Enclosing the natural occupation numbers of cyclopentadienone

Cyclopentadienone, C₅H₄O, is the planar ring C(O)–CH–CH–CH–CH, numbered 1 to 5 in that order, with O6 on C1. The ring atoms lie on a circle in the yz plane, with z pointing from its centre to C1 and numbers increasing from +z towards +y, and outside bonds are radial. Its bonds, and their symmetric copies, are C1–C2 = 1.51, C2–C3 = 1.35, C3–C4 = 1.49, C1–O6 = 1.21 and C–H = 1.09 Å. Ĥ is the Coulomb Hamiltonian of 6 π electrons (36 more are frozen) in 6 orbitals: π₁² π₂² π₃² of Hartree–Fock (RHF) in cc-pVDZ, and the 3 virtual π combinations closest to the STO-3G space. Its rounded integrals define a finite-basis problem, not the continuum one. Energies are in mEh, with totals counted from E(RHF) = −266.500 Eh. The Fock levels are π₁ −562 (37% on O6), π₂ −447 (28% on O6), π₃ −338 (33% each on C2 and C5), π₄ 112 (20% each on C1 and O6), π₅ 342 (33% each on C3 and C4) and π₆ 367 (43% on C1). Percentages are uncertified weights of orbitals on atoms and, below, of vectors in excitations i → a of the RHF determinant (only the largest are listed).

ψ is the lowest of 95 ¹A₁ states (in C₂v), and n₁ ≥ … ≥ n₆ are the eigenvalues of its spin-summed one-electron density matrix. Given sharp floors L under its energy and β under the next level, bound them from the energies E and occupations of trial states φ: the normalized Møller–Plesset wavefunctions through a given order. Bounds are rounded outwards. Widths are taken from the printed bounds; other table entries, intermediate steps and diagnostics use unrounded values.

As an exception, sums of occupations come from their rounded bounds. The margin (±) from Weyl's inequality is rounded up.

The second ¹A₁ level (28% π₃² → π₄²), rounded down, is β = 235. A verified Cholesky factorization of Ĥ − β plus a rank-one term proves that only ψ lies below it (this step needs the whole matrix, and is not timed below). A converged Temple bound gives L ≈ −82.700. By Eckart, the angle between φ and ψ has sin²θ ≤ (E − L)/(β − L). Half of any orbital's occupation is a probability, sin²α, and no measurement separates two states by more than their angle, so α moves by at most θ. By min–max this holds for each n_k.

Order 2 lies 4.7797 above L, so θ ≤ arcsin √(4.7797/317.700) ≈ 0.1230. Its n₄ = 0.0685 has α = 0.1862, so ψ's lies between 2 sin²(0.1862 − θ) and 2 sin²(0.1862 + θ), in [0.007, 0.186]. Its n₃ = 1.9485 has α = 1.4096, so ψ's lies between 2 sin²(1.4096 − θ) and 2 sin²(1.4096 + θ), in [1.842, 1.998]. Weyl's inequality with the trace distance gives only n₄ = 0.0685 ± 0.246, which does not even prove it positive. The last column divides by the uncertified true n₄ = 0.114.
φ | dimension | ms to find φ | E − L | θ ≤ | true θ (uncertified) | n₃ of φ | of ψ | n₄ of φ | of ψ | width/n₄
RHF | 1 | <0.1 | 82.7 | 0.536 | 0.33 | 2 | [1.479, 2] | 0 | [0, 0.521] | 4.6
order 1 | 31 | 0.3 | 18.2 | 0.242 | 0.17 | 1.9753 | [1.761, 2] | 0.0328 | [0, 0.262] | 2.3
order 2 | 89 | 0.4 | 4.78 | 0.123 | 0.086 | 1.9485 | [1.842, 1.998] | 0.0685 | [0.007, 0.186] | 1.6
order 3 | 95 | 0.4 | 1.34 | 0.0650 | 0.044 | 1.9312 | [1.876, 1.971] | 0.0907 | [0.044, 0.153] | 0.96
order 4 | 95 | 0.5 | 0.380 | 0.0346 | 0.023 | 1.9215 | [1.892, 1.947] | 0.1028 | [0.074, 0.136] | 0.54
order 6 | 95 | 0.6 | 0.0286 | 0.00950 | 0.0060 | 1.9138 | [1.905, 1.922] | 0.1117 | [0.103, 0.121] | 0.16
order 8 | 95 | 0.8 | 0.00200 | 0.00251 | 0.0016 | 1.9121 | [1.9100, 1.9142] | 0.1135 | [0.1111, 0.1159] | 0.042

With order 8's θ ≤ 0.00251:
occupation | φ's natural orbital | in φ | α | in ψ
n₁ | 86% π₁ | 1.9483 | 1.4094 | [1.9467, 1.9500]
n₂ | 86% π₂ | 1.9209 | 1.3705 | [1.9188, 1.9229]
n₃ | 100% π₃ | 1.9121 | 1.3596 | [1.9100, 1.9142]
n₄ | 99% π₄ | 0.1135 | 0.2405 | [0.1111, 0.1159]
n₅ | 100% π₅ | 0.0557 | 0.1676 | [0.0540, 0.0574]
n₆ | 99% π₆ | 0.0495 | 0.1580 | [0.0479, 0.0511]

The weak occupations, from n₄ on, add up to [0.213, 0.225], while 6 less the others gives [0.212, 0.225]. Between 0.02 and 1.98, a common rule for choosing active orbitals, lie n₁ to n₆, and provably no others. Lowering L by 0.1 would widen n₄ to [0.097, 0.131], by 1 to [0.067, 0.171] and by 10 to [0.008, 0.327].